Two bosons in a one-dimensional trap with a point barrier

Two identical bosons A of mass 1 move on a continuous line, each in a harmonic trap with ħ = ω = 1, at whose centre sits a fixed point barrier B. Pairs repel by gδ(x − x′), with g(AA) = 0.5 and g(AB) = 10. E is the lowest level of even parity.

Bounds are rounded outwards (lower ones down, upper ones up). Gaps come from the printed numbers.

In mass-scaled coordinates this is a plane oscillator, where a pair of reduced mass μ makes a δ line of strength γ = g√μ: 0.5√(1/2) = 0.35355 for AA and 10√1 = 10.000 for AB. Each ordering fills a wedge of angle φ, with cos²φ = (1/2) × 1/1² = 1/2 (45.00°) for AAB and φ = 90° for ABA. Free levels are 1, 3, 3, 5, 5, 5, 7, 7, …, and hard cores on all three pairs give 1 + 180°/90.00° in ABA, so 1 ≤ E ≤ 3.

In the free state with (0, 0) quanta along and across AA, √π V = 0.35355 + 2 × 10.000 ≈ 20.354, so first order estimates 1 + 20.354/√π = 12.484, beyond even the hard-core value.

Weinstein weakens each line by letting it act on only n Hermite modes. With G their free resolvent, each negative eigenvalue of 1/γ + G(ε) is a level lifted above ε. Take ε = 2.36 and the mode exp(−x²/2), which leaves 1.86 for the motion across. On one line G = Γ(−0.68)/2Γ(−0.18) = 0.32388. Between lines √π G = Σⱼ C(2j, j) 4⁻ʲ cos²ʲφ/(2j + 1 − ε):
AA and AB: −1/1.36 + (1/4)/0.64 + (3/32)/2.64 + (5/128)/4.64 + (35/2048)/6.64 + …, so the whole series gives G = −0.16741
AB and the other AB: −1/1.36, so G = −0.41485.
On AA and the normalized sum of the AB modes (whose coupling to AA gains √2), 1/γ + G = [[2.82843 + 0.32388, −0.23675], [−0.23675, 0.10000 + 0.32388 − 0.41485]], with eigenvalues −0.0087 and 3.17. Of one free level under 2.36, none can stay, so E ≥ 2.36. At 2.41, [[3.207, −0.189], [−0.189, 0.078]] lifts zero of one, too few.

Rayleigh–Ritz with polynomials in each wedge's polar coordinates gives upper bounds. Gaps are relative to the shift from 1, about 1.85.
n | trial functions | lower | upper | gap | time
1 | hard cores | 2.36 | 3.00 | 35% | 40 ms
2 | 15 | 2.813 | 2.855 | 2.3% | 40 ms
4 | 45 | 2.8482 | 2.8541 | 0.32% | 50 ms
8 | 91 | 2.8527 | 2.8541 | 0.076% | 80 ms
16 | 191 | 2.85370 | 2.85403 | 0.018% | 0.16 s
32 | 305 | 2.853933 | 2.854023 | 0.0049% | 0.40 s
So 2.853933 ≤ E ≤ 2.854023. Eight modes give 2.782 without AA (whose trial ⟨V⟩ is 0.027) and 1.174 without AB (whose trial ⟨V⟩ is 0.167).

The same methods enclose the other low levels of this symmetry.
level | free | bounds (lower at n = 8) | all cores hard
second | 3 | [3.19884, 3.19906] | 1 + 180°/45.00° ≈ 5.000 in AAB
third | 3 | [4.8020, 4.8066] | 3 + 180°/90.00° ≈ 5.000 in ABA
fourth | 5 | [5.17027, 5.17078] | 3 + 180°/45.00° ≈ 7.000 in AAB
fifth | 5 | [6.74589, 6.74632] | 5 + 180°/90.00° ≈ 7.000 in ABA
sixth | 5 | [6.754, 6.765] | 1 + 540°/90.00° ≈ 7.000 in ABA

Scaling all couplings:
g(AA), g(AB) | lower at n = 16 | upper
0.05, 1 | 1.80093 | 1.80108
0.25, 5 | 2.65004 | 2.65048
1, 20 | 2.93848 | 2.93869
5, 100 | 2.98855 | 2.98870